Bosons with three-body repulsion on the rectangular lattice at filling 1/2

Each site of the infinite rectangular lattice holds any number of bosons, n = b†b. A site has 2 horizontal bonds and 2 vertical bonds.
H = −Σ_horizontal K_ij − ¼ Σ_vertical K_ij + Σ u_i, with K_ij = b_i†b_j + h.c. and u = ¾n(n − 1) + (5/3)n(n − 1)(n − 2).
Bound e, the lowest energy per site at mean density ⟨n⟩ = 1/2.

Bounds and percentage ranges are rounded outwards (lower ends down, upper ends up), and the tail's coefficients down. Gaps and other percentages come from the printed numbers.

Anderson's bound writes H as a sum of overlapping cluster Hamiltonians h, each at least its lowest level. A chemical potential handles the density: replacing u by v = u + 2n shifts e by 1. Each h conserves N = Σ n, so small N can be diagonalized (levels at or near the minimum are rounded down, to certified floors). For the tail of large N, h is bounded by a sum of one-site floors, since ±K_ij ≤ n_i + n_j.
A horizontal bond has h = −K₁₂ + 0.4(v₁ + v₂). On |1, 1⟩, |2, 0⟩ (symmetrized) it is [1.6, −2; −2, 2.2]. For N = 0…2 the lowest levels are 0, −0.2001, −0.122. For whole n the floor is (2/3)n³ − 1.7n² + (5/6)n ≥ 0.3n − 0.5 on each end, so h ≥ 0.3N − 1, which is at least −0.1 from N = 3 on.
A vertical bond has 1/4 times the h of a horizontal bond.
So e ≥ −1 − 0.2001 − 0.0501 ≥ −1.251.

For the star of bonds around a site, let h be 0.55u + 0.98n at the centre, plus the mean of 0.34u + 0.8n − K over its 2 horizontal neighbours, plus the mean of 0.11u + 0.16n − 0.25K over its 2 vertical neighbours. For N = 0…8 the lowest levels are 0, −0.125, −0.1787, −0.1791, −0.135, −0.038, 0.129, 0.393, 0.811. For whole n the floor is (11/12)n³ − 2.3375n² + 1.1508n ≥ 0.2n − 0.47004 on the centre, (17/60)n³ − 0.7225n² + 0.33916n ≥ 0.2n − 0.34502 on each of 2 tips and (11/120)n³ − 0.23375n² + 0.097083n ≥ 0.2n − 0.40751 on each of 2 tips, so h ≥ 0.2N − 1.9751, which is at least −0.1751 from N = 9 on. The stars add up to H with u replaced by u + 1.94n, so e ≥ −0.97 − 0.1791 ≥ −1.150.

Trial states bound e from above. The best Gutzwiller product of one-site states that was found has probabilities P(0), P(1), … ≈ 0.565, 0.371, 0.063, 0.001, <0.001, … with |⟨b⟩| = 0.69. From its unrounded amplitudes, on-site energy 0.113 and hopping −1.187 give e ≤ −1.074. Products of clusters of 2 sites, holding 1/2 of the horizontal bonds, give −1.082. Those of 4 sites, holding 3/4 of the horizontal bonds, give −1.088.

In the table, a cluster's bonds first have equal weights within a class, each with its share of its ends. Then each u, n and bond gets its own weight. The chemical potential is optimized for every entry. Sectors up to the listed N are certified one by one, on symmetric states, which hold the lowest level by Perron–Frobenius. A double star is a bond and every bond that touches it. 'With all neighbours' adds every adjacent site, and all bonds among them. Gaps from the reweighted bounds to −1.088 are relative to T = 1.19, the size of the hopping energy in the cluster product.
clusters | sites | N ≤ | states in the largest sector | e ≥ (equal) | e ≥ (reweighted) | gap | seconds
bonds | 2, 2 | 24 | 13 | −1.251 | −1.251 | 14% | 0.2
4-rings | 4 | 6 | 24 | −1.179 | −1.179 | 7.6% | 0.05
stars | 5 | 9 | 245 | −1.152 | −1.149 | 5.1% | 0.6
two 4-rings on one bond | 6, 6 | 9 | 518 | −1.153 | −1.146 | 4.9% | 0.8
double stars | 8, 8 | 14 | 20726 | −1.139 | −1.131 | 3.6% | 18
bonds with all neighbours | 8, 8 | 14 | 30084 | −1.138 | −1.131 | 3.6% | 28

Once averaged over the lattice's symmetries, a state has the same ⟨n⟩, ⟨u⟩ and ⟨K⟩ throughout each class, and reweighting exploits that. The optimum of the equally weighted bonds with all neighbours has these uncertified averages (leaving out a cluster whose bonds' best weights are nearly 0, where any missing share lies):
part | averages | its best share of the class's u or K
α: 2 sites of degree 4 | ⟨n⟩ = 0.48, ⟨u⟩ = 0.077 | 0.70
β: 2 sites of degree 1 | ⟨n⟩ = 0.48, ⟨u⟩ = 0.064 | 0.17
γ: 4 sites of degree 2 | ⟨n⟩ = 0.52, ⟨u⟩ = 0.069 | 0.12
1 horizontal bond α–α | ⟨K⟩ = 0.93 | 0.45
2 horizontal bonds α–β | ⟨K⟩ = 0.94 | 0.50
4 vertical bonds α–γ | ⟨K⟩ = 0.90 | 0.98
2 horizontal bonds γ–γ | ⟨K⟩ = 1.03 | 0.04
After reweighting, ⟨u⟩ = 0.084 on sites, ⟨K⟩ = 0.98 on horizontal bonds and ⟨K⟩ = 0.94 on vertical bonds. Leaving the weights of n, of u or of the bonds unoptimized gives −1.136, −1.136 or −1.137. With all weights free, also making equivalent sites agree on every P(n) up to n = 4 adds nothing visible. Thus −1.131 ≤ e ≤ −1.088, and the Gutzwiller bound is too high by 1.1% to 4.8% of T.

With the hopping scaled by s, using reweighted two 4-rings on one bond:
s | e ≥ | Gutzwiller e ≤ | its largest |⟨b⟩|
1/4 | −0.251 | −0.216 | 0.64
1/2 | −0.541 | −0.490 | 0.67
3/4 | −0.841 | −0.779 | 0.68
5/4 | −1.452 | −1.372 | 0.69
3/2 | −1.759 | −1.672 | 0.69
2 | −2.377 | −2.278 | 0.70
As e is concave in s, the true hopping energy at s = 1 is at least (−2.377 + 1.088)/1 = −1.289 and at most (−1.088 + 0.251)/0.75 = −1.116.